Is there a gap in a dipole-conserving chain of thin-torus type?

Each site of an infinite chain has the states |0⟩, |1⟩, and H = Σhᵢ, where hᵢ acts on 5 consecutive sites as P₁ + P₂, with orthogonal projectors on
P₁: 3|01010⟩ − |10001⟩
P₂: the span of |00011⟩, |00110⟩, |00111⟩, |01001⟩, |01011⟩, |01100⟩, |01101⟩, |01110⟩, |01111⟩, |10010⟩, |10011⟩, |10110⟩, |10111⟩, |11000⟩, |11001⟩, |11010⟩, |11011⟩, |11100⟩, |11101⟩, |11110⟩, |11111⟩
Bound Δ, the infimum of the positive spectrum over all finite defects and domain walls between zero-energy states.

All bounds are rounded outwards (lower ones down, upper ones up). The percentage width comes from the printed bounds, as does the percentage after “at least”, which is rounded down.

The moves conserve the count N(1). Up to period 3, the repeating pattern on which no term acts is 0.

Upper bounds. H maps a finite defect in such patterns only to other shapes and positions of it, and any positive level among these is at least Δ. A search of thousands of defects for low levels gave these examples:
- …000 100101 000…, …000 1010001 000… and …000 10001001 000… form a closed class, which stays in place. On it 10H = [[29,−3,0], [−3,10,−3], [0,−3,21]]. Here the lowest level is at most 0.8816, a root of 100x³ − 600x² + 1091x − 564.
- …000 10100000101 000…, …000 100010000101 000…, …000 101000010001 000…, …000 1000100010001 000… and …000 1000010100001 000… form a closed class, which stays in place. On it 10H = [[18,−3,−3,0,0], [−3,10,0,−3,0], [−3,0,10,−3,0], [0,−3,−3,3,−3], [0,0,0,−3,9]]. Here there is 1 zero mode, and the next level is at most 0.8650, a root of 500x³ − 2000x² + 2490x − 981.
- …000 1010000101 000…, …000 10001000101 000…, …000 10100010001 000…, …000 10000101001 000…, …000 10010100001 000… and …000 100010010001 000… form a closed class, which stays in place. On it 10H = [[18,−3,−3,0,0,0], [−3,11,0,−3,0,−3], [−3,0,11,0,−3,−3], [0,−3,0,29,0,0], [0,0,−3,0,29,0], [0,−3,−3,0,0,22]]. Here the lowest level is at most 0.7599, a root of 250x⁴ − 2000x³ + 5675x² − 6619x + 2547.

On 6 sites, h₁+h₂ splits the strings on which it acts into connected classes:
000011 (and 9 more with this spectrum): 1
000110 (and 35 more with this spectrum): 2
001010 010001 (and 1 more with this spectrum): [[9,−3], [−3,1]]/10, eigenvalues 0, 1
010101 100011 (and 1 more with this spectrum): [[9,−3], [−3,11]]/10, characteristic polynomial 10x² − 20x + 9, eigenvalues (10 − √10)/10, (10 + √10)/10

On 9 sites, h₁+h₂+h₃+h₄+h₅ has these lowest classes:
000000011 (and 17 more with this spectrum): 1
000001010 000010001 (and 4 more with this spectrum): [[9,−3], [−3,1]]/10, eigenvalues 0, 1
000010101 000100011 (and 1 more with this spectrum): [[9,−3], [−3,11]]/10, characteristic polynomial 10x² − 20x + 9, eigenvalues (10 − √10)/10, (10 + √10)/10
000101001 001000101 (and 1 more with this spectrum): [[19,−3], [−3,1]]/10, characteristic polynomial 10x² − 20x + 1, eigenvalues (10 − 3√10)/10, (10 + 3√10)/10
001001010 001010001 010001001 (and 1 more with this spectrum): [[29,−3,0], [−3,10,−3], [0,−3,11]]/10, characteristic polynomial 100x³ − 500x² + 701x − 283, eigenvalues 0.721, 1.33, 2.95
001010010 010001010 010010001 (and 3 more with this spectrum): [[29,−3,0], [−3,10,−3], [0,−3,21]]/10, characteristic polynomial 100x³ − 600x² + 1091x − 564, eigenvalues 0.882, 2.17, 2.95
010100001 100001010 100010001: [[9,0,−3], [0,9,−3], [−3,−3,2]]/10, eigenvalues 0, 9/10, 11/10
100101001 101000101: [[29,−3], [−3,1]]/10, characteristic polynomial 5x² − 15x + 1, eigenvalues (15 − √205)/10, (15 + √205)/10

A short certificate, checked exactly, is M = 0.4{h₁,h₂} + 0.1{h₂,h₃} + 0.1{h₃,h₄} + 0.4{h₄,h₅} + 0.05{h₁,h₃} + 0.9{h₂,h₄} + 0.05{h₃,h₅} + 0.5{h₁,h₄} + 0.5{h₂,h₅} + {h₁,h₅} + ΣᵢΣ_P aᵢ(P) Pᵢ ≥ 0, where h = ΣP:
projector | a₁, a₂, a₃, a₄, a₅ | 1 − Σa
P₁ | 0.19, 0.08, 0.01, 0.08, 0.19 | 0.45
P₂ | 0.35, 0.01, −0.2, 0.01, 0.38 | 0.45
The anticommutators have total weight 1 at each distance up to 4, as in H², and farther terms commute and have products ≥ 0. So the translates of M add up to at most H² − 0.45H, and Δ ≥ 0.45. On the tightest classes of connected states on which a term acts, M is
000010101 000100011: [[18,−36], [−36,117]]/250, characteristic polynomial 6250x² − 3375x + 81, eigenvalues 0.0252, 0.515
000100100 (and 3 more with this spectrum): 1/100
000101000 001000100: [[9,−3], [−3,1]]/1000, eigenvalues 0, 1/100
000101001 001000101: [[479,−18], [−18,1]]/1000, eigenvalues 0.000323, 0.480
001001010 001010001 010001001: [[1171,−357,45], [−357,181,−189], [45,−189,488]]/1000, eigenvalues 0.00738, 0.533, 1.30
001010010 010001010 010010001: [[3782,−579,45], [−579,269,−522], [45,−522,1479]]/1000, eigenvalues 0.000778, 1.65, 3.88
010010100 010100010 100010010: [[3752,−579,45], [−579,269,−522], [45,−522,1509]]/1000, eigenvalues 0.00332, 1.67, 3.85
010100100 100010100 100100010: [[1171,−357,45], [−357,181,−189], [45,−189,458]]/1000, eigenvalues 0.00391, 0.507, 1.30
010100101 100010101 100100011 (and 1 more with this spectrum): [[1171,−357,45], [−357,181,−309], [45,−309,2918]]/1000, eigenvalues 0.0383, 1.28, 2.96
100101000 101000100: [[449,−18], [−18,1]]/1000, characteristic polynomial 8000x² − 3600x + 1, eigenvalues 0.000278, 0.450
100101001 101000101: [[2919,−33], [−33,1]]/1000, eigenvalues 0.000627, 2.92
101010000 110001000: [[36,−72], [−72,219]]/500, characteristic polynomial 2500x² − 1275x + 27, eigenvalues 0.0221, 0.488

Lower bounds. Let εₘ be the least nonzero level of m consecutive terms with open ends. Terms more than 4 apart commute, so their products are ≥ 0, and ‖h‖ ≤ 1. Squaring the block and adding its translates, as Knabe did, then gives Δ ≥ (mεₘ − 4²)/(m − 4), which no length below makes positive. More flexibly, a semidefinite program makes Σᵢⱼhᵢhⱼ/(m − |i − j|) − γΣhᵢ/m + Y⊗1 − 1⊗Y ≥ 0 on the block, where Y acts on the excited states of m − 1 terms, within each class of strings that they connect. Over all translates Y cancels and only distant products are missing, so H² ≥ γH and Δ ≥ γ.
m | largest matrix | εₘ ≥ | in the class of | unknowns in Y | γ | seconds
5 | 4 | 0.0513 | 000101001 | 267 | 0.529 | 2
6 | 6 | 0.0513 | 0000101001 | 575 | 0.552 | 3
7 | 6 | 0.0460 | 01010000101 | 1230 | 0.675 | 10

What mattered at m = 7. Each version of that inequality is limited by a worst block state (uncertified), whose products at distance 0, 1, … add up to about the best γ, in units of its energy. With Y = 0 it has 25, ≈0, 25, ≈0, 25, ≈0, 25% of its energy on successive terms (averaged over degenerate states), whereas Y forces equal shares.
version | % of its energy in the leading parts of h | products by distance | γ
Y = 0 | P₁: 51, P₂: 49 | 1.000, ≈0, −1.308, ≈0, −0.040, ≈0, ≈0 | none
no products beyond distance 4 | P₁: 69, P₂: 31 | 1.000, 0.308, −0.093, −0.309, −0.362 | 0.543
full | P₁: 79, P₂: 21 | 1.000, 0.213, −0.054, −0.179, −0.304, ≈0, ≈0 | 0.675

So 0.675 ≤ Δ ≤ 0.7599, a width of 11% of the upper bound. The level ε₇ ≤ 0.0461, with 25, ≈0, 25, ≈0, 25, ≈0, 25% of its energy on successive terms (averaged over its degenerate states), lies at least 93% below Δ: the ends put it inside the bulk gap.